Five impenetrable particles of unequal masses

Point particles of masses 3, 4, 6, 1 and 6 keep that order in a hard box of length 1. H = −Σ(1/mᵢ)∂ᵢ², and ψ vanishes at every contact, so this is a billiard in a 5-simplex. Bound its ground energy E, in units of π².

Bounds are rounded outwards (lower ones down, upper ones up). Percentages come from the printed bounds.

Equal masses m are free fermions with E = 55/m, and adding mass lowers E, so 55/6 ≤ E ≤ 55.

Let s₀, …, s₅ be the gaps. Their product φ is positive, and its local energy Hφ/φ, whose minimum is a lower bound (Barta), is 2/(3s₀s₁) + 1/(2s₁s₂) + 1/(3s₂s₃) + 2/(s₃s₄) + 1/(3s₄s₅). Apply AM–GM with the weights (6, 4, 2, 8, 4)/24. The resulting monomial is least at s = (6, 10, 6, 10, 12, 4)/48, so π²E ≥ 8×24³/(4⁴·6¹²·8⁸·10²⁰·12¹⁴·16⁴·18⁶·24⁴)^(1/24), or E ≥ 11.26.

Dropping the kinetic energy of every (k + 1)-th particle turns it into a wall that may stand anywhere. A block between walls costs e/length², and by Hölder the blocks together cost at least (Σ∛e)³. Unequal blocks are triangles and tetrahedra, certified by finite elements. Their e and all cube roots are rounded down.

k | frozen particles | blocks' masses and e | cost
1 | 1, 3, 5 | (4) 1/4; (1) 1 | (0.629 + 1)³ ≥ 4.322
1 | 2, 4 | (3) 1/3; (6) 1/6; (6) 1/6 | (0.693 + 0.550 + 0.550)³ ≥ 5.764
2 | 1, 4 | (4, 6) 1.031; (6) 1/6 | (1.010 + 0.550)³ ≥ 3.796
2 | 2, 5 | (3) 1/3; (6, 1) 2.475 | (0.693 + 1.352)³ ≥ 8.552
2 | 3 | (3, 4) 1.450; (1, 6) 2.475 | (1.131 + 1.352)³ ≥ 15.30
3 | 1, 5 | (4, 6, 1) 5.857 | (1.802)³ ≥ 5.851
3 | 2 | (3) 1/3; (6, 1, 6) 4.941 | (0.693 + 1.703)³ ≥ 13.75
3 | 3 | (3, 4) 1.450; (1, 6) 2.475 | (1.131 + 1.352)³ ≥ 15.30
3 | 4 | (3, 4, 6) 3.419; (6) 1/6 | (1.506 + 0.550)³ ≥ 8.690

Each particle moves in k of its k + 1 rows, so E ≥ 4.322 + 5.764 ≥ 10.08, E ≥ (3.796 + 8.552 + 15.30)/2 ≥ 13.82 and E ≥ (5.851 + 13.75 + 15.30 + 8.690)/3 ≥ 14.53. From above, try Πsᵃ, with a power a for each gap.

gap | adjacent Σ1/m | a | Σ(1/m)/(2a − 1) | mean s
s₀ | 1/3 | 5/4 | 2/9 | 3.5/23 = 0.152
s₁ | 1/3 + 1/4 = 7/12 | 3/2 | 7/24 | 4/23 = 0.174
s₂ | 1/4 + 1/6 = 5/12 | 5/4 | 5/18 | 3.5/23 = 0.152
s₃ | 1/6 + 1 = 7/6 | 7/4 | 7/15 | 4.5/23 = 0.196
s₄ | 1 + 1/6 = 7/6 | 7/4 | 7/15 | 4.5/23 = 0.196
s₅ | 1/6 | 1 | 1/6 | 3/23 = 0.130

With Σ(2a + 1) = 23 and the fourth column's sum, Dirichlet's integral gives π²E ≤ 22×21×(227/120)/4. A polynomial factor improves on it:

degree | terms | E ≤ | excess over 15.30 | time
0 | 1 | 22.14 | 45% | 4 ms
1 | 6 | 21.54 | 41% | 5 ms
2 | 21 | 19.92 | 30% | 5 ms
3 | 56 | 19.47 | 27% | 9 ms

So 15.30 ≤ E ≤ 19.47, where the lower bound is the cost of freezing particle 3, since each row is a bound by itself. The last trial state has the mean gaps (0.139, 0.168, 0.152, 0.212, 0.213, 0.116).